The mixture A₅B₅ in a three-dimensional trap, with Gaussian forces

Five bosons A of mass 2 and five bosons B of mass 1 move in ℝ³, each with p²/2m + ½mx² (ħ = ω = 1). A pair at distance r has V = 0.2 exp(−r²/2.25) for AA, V = 0.8 exp(−r²/2.25) for AB and V = −0.2 exp(−r²/2.25) for BB. E is the ground-state energy.

Bounds, including those on the pairs' levels, are rounded outwards (lower ones down, upper ones up). The gap and percentages come from the printed numbers.

The total mass is 10 + 5 = 15. Post's identity makes H − 3/2 a sum of pair terms ½wp² + ½kr² + V, with k = mm′/15 and w = (m + m′)²/(15mm′). Bazley's projection certifies their levels.
pair | number | k | w | √(wk) | first order | level ≥
AA | 10 | 4/15 | 4/15 | 0.26667 | 0.4000 + 0.1152 | 0.5112
AB | 25 | 2/15 | 3/10 | 0.2000 | 0.3000 + 0.3718 | 0.5759
BB | 10 | 1/15 | 4/15 | 0.1333 | 0.2000 − 0.0770 | 0.1146
So E ≥ 1.5 + 10 × 0.5112 + 25 × 0.5759 + 10 × 0.1146 = 22.1555.

The internal kinetic energy of A₅ and B₅ can be reshared, since any normalized mix of pᵢ − P/N, pⱼ − P′/N′ and two species' relative momentum is conjugate to r, with P and P′ their total momenta. A share s from N bosons of total mass M gives like pairs w = 4s/M, and n unlike pairs √w = Σ√(s(N − 1)²/Mn) + √((M + M′)²/15MM′n). A gives 0.82 (was 2/3) to AA and 0.18 (was 1/3) to AB; B gives 0.32 (was 2/3) to AB and 0.68 (was 1/3) to BB (0.29 s to optimize).
pair | w, rounded down | √(wk) | first order | level ≥
AA | 0.82 × 2/5 ≥ 0.32800 | 0.2957 | 0.4436 + 0.1096 | 0.5495
AB | [√(0.18 × 8/125) + √(0.32 × 16/125) + √(3/250)]² ≥ 0.17578 | 0.15309 | 0.2296 + 0.4310 | 0.5339
BB | 0.68 × 4/5 ≥ 0.54400 | 0.19044 | 0.2857 − 0.0585 | 0.2217
Now E ≥ 1.5 + 10 × 0.5495 + 25 × 0.5339 + 10 × 0.2217 = 22.5595.

From above take exp(−½Σar²), with a = 0.25 for AA, 0.05 for AB and 0.099 for BB. A pair has ⟨r²⟩ = (3/2)R and ⟨exp(−r²/2.25)⟩ = (1 + R/2.25)^(−3/2), where R is its resistance in a network of conductances a. Modes within A have stiffness 5 × 0.25 + 5 × 0.05 = 1.5 and within B have stiffness 5 × 0.05 + 5 × 0.099 = 0.745. Energies are rounded up.
pair | R | (3/4)a(1/m + 1/m′) | (3/4)kR | ⟨V⟩ | all such pairs
AA | 2/1.5 ≈ 1.3333 | 0.1875 | 0.2667 | 0.0996 | 5.5380
AB | (4/5)/1.5 + (4/5)/0.745 + 1/1.250 ≈ 2.4072 | 0.0563 | 0.2408 | 0.2687 | 14.1450
BB | 2/0.745 ≈ 2.685 | 0.1485 | 0.1343 | −0.0615 | 2.2130
With the centre of mass, E ≤ 23.3960.

So 22.5595 ≤ E ≤ 23.3960. The gap 0.8365 is 10% of the trial state's Σ|⟨V⟩| = 8.33, and resharing closed 33% of Post's. Gaussians of the unrounded widths overshoot the reshared levels by totals of 0.0130 for AA, 0.7592 for AB and 0.0308 for BB, leaving 0.0335 for the trial state's extra kinetic energy and rounding. Repulsion wins, as E is above the free 15.

Changing only AB gives:
V for AB | A's share to AB | Post | reshared | upper
−0.8 exp(−r²/2.25) | 0.69 | 4.068 | 4.651 | 4.731
0.4 exp(−r²/2.25) | 0.22 | 19.298 | 19.566 | 19.704
1.6 exp(−r²/2.25) | 0.22 | 25.555 | 25.857 | 29.011